Temple's inequality by Wick ordering in two dimensions

(a) A particle in two dimensions has H = −∇² + V with V = x²y²/5 + y⁴/5 + 4x² (ħ²/2m = 1). E₀ is its lowest energy. Enclose E₀ from the mean and variance of H in a Gaussian.
(b) As in (a), with V = x²y²/5 + y⁴/5 + 4x² + y².
(c) As in (a), with V = x²y²/5 + y⁴/5 + 4x² + 4y².

Bounds are rounded outwards (lower ones down, upper ones up), and energy variances are rounded up. Gaps and percentages come from the rounded numbers as printed.

(a) The ground state is unchanged by every reversal of coordinates that keeps V; let E₁ be the next such level. With V₀ = 4x² + y²,
  V − V₀ = (1/5)(y² − 5/2)² + x²y²/5 − 5/4
V₀'s first such excited state is the one that grows as y² times its Gaussian, at 2 + 1 + 2 + 2 = 7, so E₁ ≥ 7 − 5/4 = 23/4 = ρ. If E₁ ≥ ρ, then (H − E₀)(H − ρ) ≥ 0, so a state of mean energy η < ρ and variance σ² gives Temple's bounds η − σ²/(ρ − η) ≤ E₀ ≤ η.

If a Gaussian φ² gives x the variance α, the Wick powers :x²: = x² − α, :x³: = x³ − 3αx and :x⁴: = x⁴ − 6αx² + 3α² are orthogonal, with ⟨(:xⁿ:)²⟩ = n!αⁿ. Mixed powers are their products. In them, the constant term of Hφ/φ is η and the rest gives σ².

Take φ = e^(−x² − y²/2), with variances (1/4, 1/2). Then
  Hφ/φ = x²y²/5 + y⁴/5 − y² + 3
    = (1/5):x²y²: + (1/5):y⁴: + (1/10):x²: − (7/20):y²: + 107/40
  σ² = (1/5)²(1/16) + (1/5)²(3/2) + (1/10)²(1/8) + (7/20)²(1/2) ≤ 0.125
with 49% of that from :y²:. So η = 107/40 and E₀ ≥ 107/40 − 0.125/(23/4 − 107/40) = 12961/4920 > 2.634.

So 2.634 ≤ E₀ ≤ 2.675, a gap of 1.5% of the zero-point energy. Numerically (uncertified) E₀ ≈ 2.6502. On the same scale the lower bound misses it by 0.61%, and the upper by 0.94%.

(b) With V₀ = 4x² + 9y²/4,
  V − V₀ = (1/5)(y² − 25/8)² + x²y²/5 − 125/64
V₀'s first such excited state is the one that grows as y² times its Gaussian, at 2 + 3/2 + 3 + 3 = 19/2, so E₁ ≥ 19/2 − 125/64 > 15/2 = ρ.

Take φ = e^(−x² − 3y²/4), with variances (1/4, 1/3). Then
  Hφ/φ = x²y²/5 + y⁴/5 − 5y²/4 + 7/2
    = (1/5):x²y²: + (1/5):y⁴: + (1/15):x²: − (4/5):y²: + 19/6
  σ² = (1/5)²(1/36) + (1/5)²(8/27) + (1/15)²(1/8) + (4/5)²(2/9) ≤ 0.156
with 91% of that from :y²:. So η = 19/6 and E₀ ≥ 19/6 − 0.156/(15/2 − 19/6) = 1174/375 > 3.1306.

Take φ = e^(−x² − 5y²/8), with variances (1/4, 2/5). Then
  Hφ/φ = x²y²/5 + y⁴/5 − 9y²/16 + 13/4
    = (1/5):x²y²: + (1/5):y⁴: + (2/25):x²: − (13/400):y²: + 3141/1000
  σ² = (1/5)²(1/25) + (1/5)²(384/625) + (2/25)²(1/8) + (13/400)²(8/25) ≤ 0.0274
with 90% of that from :y⁴:. So η = 3141/1000 and E₀ ≥ 3141/1000 − 0.0274/(15/2 − 3141/1000) > 3.1347.

So 3.1347 ≤ E₀ ≤ 3.1410, a gap of 0.20% of the zero-point energy. Numerically (uncertified) E₀ ≈ 3.13855. On the same scale the lower bounds 3.1306 and 3.1347 miss it by 0.25% and 0.12%, and the upper bounds 3.1667 and 3.1410 by 0.90% and 0.078%.

(c) With V₀ = 4x² + 4y²,
  V − V₀ = y⁴/5 + x²y²/5
V₀'s first such excited state is the one that grows as x² times its Gaussian, at 2 + 2 + 4 + 4 = 12, so E₁ ≥ 12 = ρ.

Take φ = e^(−x² − y²), with variances (1/4, 1/4). Then
  Hφ/φ = x²y²/5 + y⁴/5 + 4
    = (1/5):x²y²: + (1/5):y⁴: + (1/20):x²: + (7/20):y²: + 81/20
  σ² = (1/5)²(1/64) + (1/5)²(3/32) + (1/20)²(1/8) + (7/20)²(1/8) ≤ 0.02
with 77% of that from :y²:. So η = 81/20 and E₀ ≥ 81/20 − 0.02/(12 − 81/20) = 12871/3180 > 4.04748.

So 4.04748 ≤ E₀ ≤ 4.05000, a gap of 0.062% of the zero-point energy. Numerically (uncertified) E₀ ≈ 4.047975. On the same scale the lower bound misses it by 0.012%, and the upper by 0.050%.